N–H stretches of 5-aminothiazole with 3 quanta

In 5-aminothiazole (SMILES Nc1cncs1), take 2 N–H bonds that share their N atom, namely those of the NH₂ group, and no other motion. With Δrᵢ a bond's extension and Morse parameters a = (2.15, 2.14) Å⁻¹, let xᵢ = aᵢΔrᵢ ∈ ℝ, pᵢ = −i∂/∂xᵢ and yᵢ = 1 − exp(−xᵢ). Masses, angles and B3LYP/def2-SVP force constants, rounded, give in cm⁻¹

H = 82.9p₁² + 82.1p₂² − 4.06p₁p₂ + 39300y₁² + 39800y₂² − 170y₁y₂.

With eigenvalues E₀ ≤ E₁ ≤ … counted by multiplicity, enclose the cluster E₆ to E₉, in which the bonds share 3 quanta. All claims are about this model, not about experiment.

Bounds, including derived ones and the highest Ritz value, are rounded outwards (lower ones down, upper ones up), and the fraction paid for each cross term is rounded up. Percentages come from the printed numbers.

Uncoupled, the Morse levels are 3609.970(v + ½) − 82.9(v + ½)² for bond 1 and 3615.290(v + ½) − 82.1(v + ½)² for bond 2. In products of those states the cluster's diagonal energies are 13405.9 for |30⟩; 13743.7 for |21⟩; 13752.2 for |12⟩; 13431.4 for |03⟩. Moving one quantum gives elements such as ⟨30|H|21⟩ = −72.2 and ⟨21|H|12⟩ = −83.6; for harmonic bonds 1 and 2 with a single quantum it would be −2.03·21.89 − 85/21.89 = −48.3, where 21.89 is the geometric mean of √(39300/82.9) and √(39800/82.1). The eigenvalues of this block are the usual local-mode estimate, and are not bounds.

To count levels, pay for each cross term out of its two squares (2|ab| ≤ a² + b²). That leaves 0.975 of the pᵢ² terms and 0.997 of the yᵢ² terms, so H is at least a sum of Morse oscillators with levels 3559.208(v + ½) − 80.8275(v + ½)² for bond 1 and 3564.454(v + ½) − 80.0475(v + ½)² for bond 2. It gives E₆ ≥ 13229.3, which is 159 too low. But it has just 10 states with at most 3 quanta, and the lowest of the others, |40⟩, proves E₁₀ ≥ 16141.8.

That is 2299 above the highest Ritz value in those 10 products, 13843.24, so Temple's inequality, with that Ritz vector's variance, gives E₉ ≥ 13839.74. For the other levels it would divide by spacings inside the cluster. Lehmann's method needs only the outer gap: if (H − λ)(H − 16141.8) is negative on a j-dimensional space, then E_(10−j) > λ. The table gives the distance between Lehmann's and Ritz's bounds before rounding (but with their floating-point margins), for three levels and for the widest in the cluster, which is also given relative to the cluster's spread of 454.

quanta in the basis | functions | E₀ | E₆ | E₉ | widest | widest/spread | time
≤ 3 | 10 | 0.00096 | 2.2 | 3.5 | 4.1 | 0.90% | 20 ms
≤ 5 | 21 | 1.1×10⁻⁵ | 0.41 | 0.23 | 0.65 | 0.14% | 20 ms
≤ 7 | 36 | 4.1×10⁻⁷ | 0.011 | 0.0052 | 0.014 | 0.0031% | 30 ms
≤ 9 | 55 | 1.7×10⁻⁷ | 0.00048 | 0.00022 | 0.00048 | 0.00011% | 50 ms

The best enclosures are 3571.06995 ≤ E₀ ≤ 3571.06996 and the following. The last column is the Ritz state's weight on products with all quanta in one bond, uncertified.

level | enclosure | block's eigenvalue | which is | weight
E₆ | [13388.1792, 13388.1798] | 13388.958 | too high | 0.94
E₇ | [13414.8922, 13414.8927] | 13415.732 | too high | 0.96
E₈ | [13684.4810, 13684.4816] | 13685.68 | too high | 0.07
E₉ | [13841.8352, 13841.8355] | 13842.802 | too high | 0.03

The same calculation encloses the lower clusters. The lowest 2 levels of a cluster span [90.336, 90.337] with 1 quantum, [43.302, 43.303] with 2 and [26.712, 26.714] with 3. So for these N–H bonds the span provably shrinks from 1 to 3 quanta.

Gaps and ratios use the printed bounds unless stated. Intermediate decimals and uncertified values are each rounded from full precision.